An electron in a nanocrystal of tetrahedral symmetry with 26 facets

In nm, the crystal is cut out by x ≤ 4, x + y ≤ 5, x + y − z ≤ 6 and x + y + z ≤ 5, with their images under permutations of x, y and z and changes of two signs. Bound the lowest eigenvalue λ of the continuum −∇² with hard walls, and the confinement energy 38.1λ/m meV for an effective mass of m = 0.2 electron masses.

Bounds are rounded outwards (lower ones down, upper ones up). Gaps, percentages and energies in meV come from the printed bounds.

facet | copies | corners | area | distance from (0, 0, 0) | copies×area/distance
x = 4 | 6 | (4, 0, −1), (4, 1, −1), (4, 1, 0), (4, 0, 1), (4, −1, 1), (4, −1, 0) | 3 | 4 | 9/2
x + y = 5 | 12 | (4, 1, −1), (1, 4, −1), (1, 4, 0), (4, 1, 0) | 3√2 | 5√2/2 | 72/5
x + y − z = 6 | 4 | (1, 1, −4), (1, 4, −1), (4, 1, −1) | 9√3/2 | 2√3 | 9
x + y + z = 5 | 4 | (4, 0, 1), (4, 1, 0), (1, 4, 0), (0, 4, 1), (0, 1, 4), (1, 0, 4) | 11√3 | 5√3/3 | 132/5

The volume is 24 + 60 + 36 + 220/3 = 580/3, and a ball of that volume has a lower level (Faber–Krahn), so λ ≥ 0.7670. A trial state that is constant on scaled copies of the surface gives λ ≤ π²Σ(area/distance)/(3×volume) ≈ π²×54.30000/(3×193.3333), at most 0.9240.

The section at height z or −z has the area S = 46 − 6z − z² for 0 ≤ z ≤ 1 and 59 − 22z + 2z² for 1 ≤ z ≤ 4. By Faber–Krahn in the plane it costs at least V = (2.4048255…)²π/S, so the lowest level of −f″ + Vf is a lower bound. With each slab's least V, integrate −f″ + Vf = 0.696f downwards from f(4) = 0:

down to z | largest S | V ≥ | −f′/f
3.75 | 4.625 | 3.92 | 4.27
3.5 | 6.500 | 2.79 | 2.36
3.25 | 8.625 | 2.10 | 1.72
3 | 11.00 | 1.65 | 1.37
2.75 | 13.63 | 1.33 | 1.14
2.5 | 16.50 | 1.10 | 0.968
2.25 | 19.63 | 0.925 | 0.826
2 | 23.00 | 0.789 | 0.704
1.75 | 26.63 | 0.682 | 0.596
1.5 | 30.50 | 0.595 | 0.496
1.25 | 34.63 | 0.524 | 0.403
1 | 39.00 | 0.465 | 0.313
0.75 | 40.94 | 0.443 | 0.231
0.5 | 42.75 | 0.424 | 0.154
0.25 | 44.44 | 0.408 | 0.079
0 | 46.00 | 0.394 | 0.0026

With no node and f still growing at the middle, λ ≥ 0.696. Among states even under x ↔ y and x ↔ −y, Liu's Crouzeix–Raviart bound (14162 faces) puts the first two levels above 0.770 and 1.42. Given the second, Lehmann–Goerisch turns each Ritz upper bound into a lower one, here with polynomials on 138 tetrahedra:

degree | functions | lower | upper | gap/upper | time
2 | 160 | 0.805 | 0.855 | 5.8% | 40 ms
3 | 564 | 0.8325 | 0.8344 | 0.23% | 90 ms
4 | 1368 | 0.83341 | 0.83387 | 0.055% | 0.2 s
6 | 4728 | 0.833665 | 0.833731 | 0.0079% | 1.2 s

With 0.833665 ≤ λ ≤ 0.833731, the energy is 158.813 to 158.826 meV, of which Faber–Krahn proves 92% and the slices 83%. The lowest level that is odd under x ↔ y lies in [1.6590, 1.6619], by the same method, so it is 157.21 to 157.78 meV higher.